Bound states of a tree with four attractive vertices and four leads

The wires are AB, CE, CF, FI, HK, JL, KM, MN of length 1; AC, CD, DG, GH, GJ of length 2. Half-infinite leads start at B, C and F (two of them). A continuous ψ has the energy ∫ψ′² + Σαψ(vertex)², with α = −3 at A and C; α = −2 at D and H; α = 0 at F, G, I, L and N; α = 2 at B, E, J, K and M. Count the levels λ = −κ² below the continuum, and bound them.

Bounds on λ and κ are rounded outwards (lower ones down, upper ones up), and for the supersolution κ coth κℓ is rounded down and κ/sinh κℓ up. Percentages and factors come from the printed bounds, and are rounded up.

For given vertex values, named after the vertices, the least energy is approached with ψ linear on the wires and nearly constant on the leads:

−3A²/2 + 3B² − D² + 3E² + 2F² + 3G²/2 − H²/2 + I² + 7J²/2 + 4K² + L² + 4M² + N² − 2AB − AC − CD − 2CE − 2CF − DG − 2FI − GH − GJ − 2HK − 2JL − 2KM − 2MN
= 3(B − A/3)² − (11/6)(A + 3C/11)² + 3(E − C/3)² + (I − F)² + (F − C)² − (79/66)(C + 33D/79)² − (125/158)(D + 79G/125)² + (L − J)² + (5/2)(J − G/5)² + (429/250)(G − 125H/429)² − (277/429)(H + 429K/277)² + (1537/277)(K − 277M/1537)² + (5871/1537)(M − 1537N/5871)² + (4334/5871)N².

With four negative squares, there are exactly four negative levels.

Cutting every wire at its midpoint lowers all levels, and forcing ψ = 0 at a vertex's neighbours raises the lowest. Either way, each attractive vertex is left at the centre of a star, whose κ solves one equation.

vertex | cut star | pinned star
A | κ[tanh(κ/2) + tanh(κ)] = 3, κ ≤ 1.803 | κ[coth(κ) + coth(2κ)] = 3, κ ≥ 1.4
C | κ[1 + 2 tanh(κ/2) + 2 tanh(κ)] = 3, κ ≤ 0.911 | unbound: Σ1/ℓ = 3 ≥ 3
D | κ[2 tanh(κ)] = 2, κ ≤ 1.2 | κ[2 coth(2κ)] = 2, κ ≥ 0.957
H | κ[tanh(κ/2) + tanh(κ)] = 2, κ ≤ 1.362 | κ[coth(κ) + coth(2κ)] = 2, κ ≥ 0.742

So −3.26 ≤ λ₁ ≤ −1.96.

For given vertex values, the least energy plus κ²∫ψ² is a quadratic form. Its matrix Q has the diagonal α + κ×(leads) + Σκ coth κℓ and the off-diagonals −κ/sinh κℓ. At κ = 1.47, (κ coth κℓ, κ/sinh κℓ) is (1.634, 0.714) for ℓ = 1; (1.478, 0.156) for ℓ = 2. Rounded down and applied to (50, 7, 2, 1, 1, 1, 1, 1, 1, 1, 1, 1, 1, 1), Q gives

A: 0.112×50 − 0.714×7 − 0.156×2 = 0.29
B: 5.104×7 − 0.714×50 = 0.028
C: 4.694×2 − 0.156×(50 + 1) − 0.714×(1 + 1) = 0.004
D: 0.956×1 − 0.156×(2 + 1) = 0.488
E: 3.634×1 − 0.714×2 = 2.206
F: 6.208×1 − 0.714×(2 + 1) = 4.066
G: 4.434×1 − 0.156×(1 + 1 + 1) = 3.966
H: 1.112×1 − 0.156×1 − 0.714×1 = 0.242
I: 1.634×1 − 0.714×1 = 0.92
J: 5.112×1 − 0.156×1 − 0.714×1 = 4.242
K: 5.268×1 − 0.714×(1 + 1) = 3.84
L: 1.634×1 − 0.714×1 = 0.92
M: 5.268×1 − 0.714×(1 + 1) = 3.84
N: 1.634×1 − 0.714×1 = 0.92

Such a positive vector with no negative row (a supersolution) makes Q positive semidefinite, so λ₁ ≥ −2.1609. In general Q has one negative pivot for each level below −κ². Take the pivots from A to N.

At κ = 1.467 they are 0.107, 0.332, 1.17, 0.930, 3.18, 5.69, 4.40, 1.10, 1.54, 5.10, 4.80, 1.53, 5.16, 1.53, and at 1.466 the negative one is C's −0.13, so −2.1521 ≤ λ₁ ≤ −2.1491.
At κ = 0.993 they are −0.660, 5.40, 2.77, 0.034, 2.83, 4.05, 0.516, 0.190, 1.03, 4.05, 0.502, 1.08, 3.11, 1.07, and at 0.992 the negative ones are A's −0.66 and K's −6.1, so −0.9861 ≤ λ₂ ≤ −0.9840.
At κ = 0.899 they are −0.794, 5.12, 2.41, −0.140, 3.03, 4.06, 3.48, 0.179, 1.07, 4.17, 0.204, 1.07, 0.722, 0.190, and at 0.898 the negative ones are A's −0.80, D's −0.14 and M's −0.23, so −0.8083 ≤ λ₃ ≤ −0.8064.
At κ = 0.318 they are −1.40, 4.04, 0.646, −1.21, 1.96, 1.03, 1.66, −0.533, 0.022, 3.17, 3.51, 0.697, 3.78, 0.778, and at 0.317 the negative ones are A's −1.4, D's −1.2, H's −0.53 and L's −0.62, so −0.10113 ≤ λ₄ ≤ −0.10048.

Against those upper bounds, κ² of the deepest cut stars overstates the binding energies by at most 52%, 89%, 79% and a factor of 8.3, and the supersolution, with κ set just above the numerical ground state's, overstates the first by at most 0.55%.